Two-sided bounds on the detachment energies of SiAs⁻

SiAs⁻ has a bond of 2.11 Å, with z pointing from Si to As. Ĥ is the Coulomb Hamiltonian of 10 electrons (38 more are frozen) in 8 orbitals: 10σ² 11σ² 12σ² 5π⁴ of Hartree–Fock (RHF) in aug-cc-pVDZ, and the 3 virtual combinations closest to the STO-3G space. Its rounded integrals define a finite-basis problem, not the continuum one. Energies are in eV, with totals counted from E(RHF) = −2523.119 Eh. The Fock levels are 10σ −15.54 (69% on As), 11σ −8.42 (59% on Si), 12σ −3.43 (52% on Si), 5π −2.74 (67% on As), 6π 9.51 (67% on Si) and 13σ 16.86 (57% on Si). Percentages are uncertified weights of orbitals on atoms and, below, of vectors in excitations i → a of the RHF determinant (only the largest are listed).

ψ is the lowest of 328 ¹A₁ states (in C₂v). Bound the vertical detachment energies I₁ ≤ I₂ ≤ …, counted within each symmetry, to ²B₂ and ²A₁ states of SiAs in the same orbitals, with trial spaces of up to n + 1 holes and n particles (1h, 2h1p, …) and sharp floors under higher levels. Bounds are rounded outwards. Widths are taken from the printed bounds; other table entries, intermediate steps and diagnostics use unrounded values.

As exceptions, the intervals for I + ε and comparisons between bounds come from the printed numbers. In the tables, the Ritz value θ₁ is an upper bound, and so is rounded up.

A converged Temple bound fixes ψ's energy at −1.7430. Counted from there, Ritz values θ_j are upper bounds on I_j. Let W be the Gram matrix of their residuals, with W₁₁ = σ₁². Let β_m be level m + 1, rounded down after an untimed diagonalization and proved by a Cholesky factorization, so that I_(m+1) ≥ β_m. If θ_m < β_m, the eigenvalues of the m×m matrix θ_j δ_jk − W_jk/√((β_m − θ_j)(β_m − θ_k)) are lower bounds on I₁ to I_m (Lehmann; Temple for m = 1).

²B₂ has 588 states, beginning with 93% 5π hole, 92% 5π² → 6π, 93% 5π² → 6π and 74% 12σ² → 6π, and β₁ = 7.48, β₂ = 8.19 and β₃ = 8.48. The bare 5π hole has θ = 2.738 + 1.743, and 11% of its variance is from 2h1p terms; its largest part is 25% 12σ 5π² → 6π 13σ. At 4h3p, θ₁ = 2.945, θ₂ = 7.516, W₁₁ = 1.637, W₂₂ = 1.365 and |W₁₂| = 0.1260. Temple gives I₁ ≥ 2.945 − 1.637/(7.48 − 2.945) ≈ 2.58. For m = 2 the diagonal is 2.945 − 1.637/5.245 = 2.63 and 7.516 − 1.365/0.674 = 5.49, and the coupling 0.1260/√(5.245×0.674) = 0.0670, so I₁ ≥ 2.63 and I₂ ≥ 5.49.
space | size | ms | θ₁ | σ₁ | I₁ ≥ (m = 1) | I₁ ≥ (m = 2) | I₁ ≥ (m = 3) | I₂ without β₁
1h | 1 | 1 | 4.49 | 6.28 | −8.66 | – | – | –
2h1p | 20 | 2 | 4.25 | 5.85 | −6.33 | – | – | ≤ 8.71
3h2p | 117 | 3 | 3.03 | 2.16 | 1.97 | −47.10 | – | [2.12, 7.96]
4h3p | 320 | 10 | 2.95 | 1.28 | 2.58 | 2.63 | 2.64 | [5.49, 7.52]
5h4p | 506 | 28 | 2.912 | 0.396 | 2.876 | 2.881 | 2.883 | [7.32, 7.49]
6h5p | 578 | 25 | 2.9086 | 0.0943 | 2.9066 | 2.9068 | 2.9069 | [7.4784, 7.4816]
At 3h2p, m = 2 is 47 times looser than Temple.

²A₁ has 616 states, beginning with 88% 12σ hole, 44% 11σ hole, 91% 12σ 5π → 6π and 60% 12σ 5π → 6π, and β₁ = 6.38, β₂ = 7.95 and β₃ = 8.02. The bare 12σ hole has θ = 3.431 + 1.743, and 29% of its variance is from 2h1p terms; its largest part is 31% 12σ 5π² → 6π². At 3h2p, Temple gives I₁ ≥ 3.145 − 2.729²/(6.38 − 3.145) ≈ 0.84.
space | size | ms | θ₁ | σ₁ | I₁ ≥ (m = 1) | I₁ ≥ (m = 2) | I₁ ≥ (m = 3) | I₂ without β₁
1h | 3 | 1 | 5.18 | 7.27 | −38.73 | – | – | ≤ 10.17
2h1p | 26 | 1 | 4.42 | 5.92 | −13.44 | −250 | – | [−5.38, 7.82]
3h2p | 129 | 2 | 3.15 | 2.73 | 0.84 | −7.14 | – | [1.59, 6.93]
4h3p | 334 | 7 | 3.03 | 1.70 | 2.15 | 2.35 | −32.22 | [4.77, 6.46]
5h4p | 528 | 19 | 2.958 | 0.497 | 2.885 | 2.907 | 2.908 | [6.07, 6.40]
6h5p | 602 | 28 | 2.954 | 0.227 | 2.938 | 2.943 | 2.943 | [6.361, 6.389]
At 5h4p, m = 3 is 1.5 times as tight as Temple. At 4h3p, m = 3 is 40 times looser than Temple.

The best bounds, including those from β, compare with Koopmans' theorem (ε is the Fock level, as rounded) as follows, for the distinct tabulated levels enclosed to within 2 eV:
state | largest part | I | width/I | Koopmans' −ε | I + ε
1 ²B₂ | 93% 5π hole | [2.9069, 2.9086] | 0.058% | 2.74 | [0.1669, 0.1686]
1 ²A₁ | 88% 12σ hole | [2.943, 2.954] | 0.37% | 3.43 | [−0.487, −0.476]
2 ²A₁ | 44% 11σ hole | [6.38, 6.389] | 0.14% | – | –
2 ²B₂ | 92% 5π² → 6π | [7.48, 7.4816] | 0.021% | – | –